Frustrating spins 1 on a vertex-sharing pair of tetrahedra

All 7 sites have spin s = 1. H = Σ J Sᵢ·Sⱼ over 12 bonds:
J = 4 on 4–5, 5–6, 5–7
J = 1 on 1–4, 2–4, 3–4
J = x on 1–2, 1–3, 2–3, 4–6, 4–7, 6–7
As x rises from 0, bound the first point x* at which the ground state's total spin changes.

Bounds are rounded outwards (lower ones down, upper ones up), and the intercepts and slopes of the states' lines are rounded up. Percentages come from the printed bounds.

Write H = A + xB. For x ≤ 0, Lieb–Mattis applies to the sublattices {1,2,3,5} and {4,6,7}, of spins 4×1 = 4 and 3×1 = 3, so S = 1. Let E be the lowest energy with S = 1, and F that of the other 7 sectors. Certified diagonalization (<0.1 s) gives, at x = 0:
S | multiplets | energy ≥ | slope ⟨B⟩ ≤
0 | 36 | −18.712 | 2.991
1 | 91 | −19.641 | 5.985
2 | 105 | −19.110 | 5.811
3 | 84 | −18.181 | 5.573
4 | 49 | −16.477 | 5.553
The 3 sectors left out have energy ≥ −13.483.

Split B into solvable pieces, with S(…) summing spins:
  0.5 S(1,2,3)² ≥ 0
  0.5 S(4,6,7)² ≥ 0
Subtract the squares' s(s+1) terms, 3×2 = 6. So B ≥ −6. By Weyl, F ≥ −19.11 − 6x while E's state at x = 0 gives E ≤ −19.64 + 5.985x, so x* ≥ 0.53/11.985 ≥ 0.0442.

E and F are concave, so they lie above their chords and below their states' lines ⟨A⟩ + x⟨B⟩. The spin holds while one of E's lines is under F's chords, and has changed once one of F's lines is under E's chords. A coarse scan first finds the spin changed at x = 0.5, so start there.
x = 0.5: E ≥ −16.977 with line −17.42 + 0.888x, and F ≥ −17.218 (S = 0) with line −18.711 + 2.988x.
  −19.64 + 5.985x minus F's chord is −0.53 at 0 and 0.5705 at 0.5, so x* ≥ 0.5×0.53/1.1005 ≥ 0.24.
  −18.711 + 2.988x minus E's chord is 0.93 at 0 and −0.24 at 0.5, so x* ≤ 0.5×0.93/1.17 ≤ 0.40.
x = 0.3: E ≥ −17.846 with line −19.64 + 5.983x, and F ≥ −17.815 (S = 0) with line −18.711 + 2.989x.
  [0, 0.3] is safe: at worst, at 0.3, −17.845 < −17.815.
  −19.64 + 5.983x minus F's chord is −0.0301 at 0.3 and 0.5695 at 0.5, so x* ≥ 0.3 + 0.2×0.0301/0.5996 ≥ 0.310.
  −18.711 + 2.988x minus E's chord is 0.0314 at 0.3 and −0.24 at 0.5, so x* ≤ 0.3 + 0.2×0.0314/0.2714 ≤ 0.324.
x = 0.33: E ≥ −17.6658 with line −19.6399 + 5.9824x, and F ≥ −17.7252 (S = 0) with line −18.7114 + 2.9887x.
  −18.7114 + 2.9887x minus E's chord is 0.03121 at 0.3 and −0.059329 at 0.33, so x* ≤ 0.3 + 0.03×0.03121/0.090539 ≤ 0.3104.

So 0.310 ≤ x* ≤ 0.3104. The width is 0.13% of the lower end, and Weyl's bound reached 14% of that end. To first order in x, S = 0 would cross at (−18.712 + 19.641)/(5.985 − 2.991) ≈ 0.310. Classical spins start to cant near 0.333. Further diagonalization finds a ground state with S = 0 at x = 0.311 and 0.5; S = 1 at x = 1; S = 0 at x = 1.5; S = 0 or 1 (tied to rounding) at x = 2; S = 0 at x = 3 and 5; S = 1 at x = 10.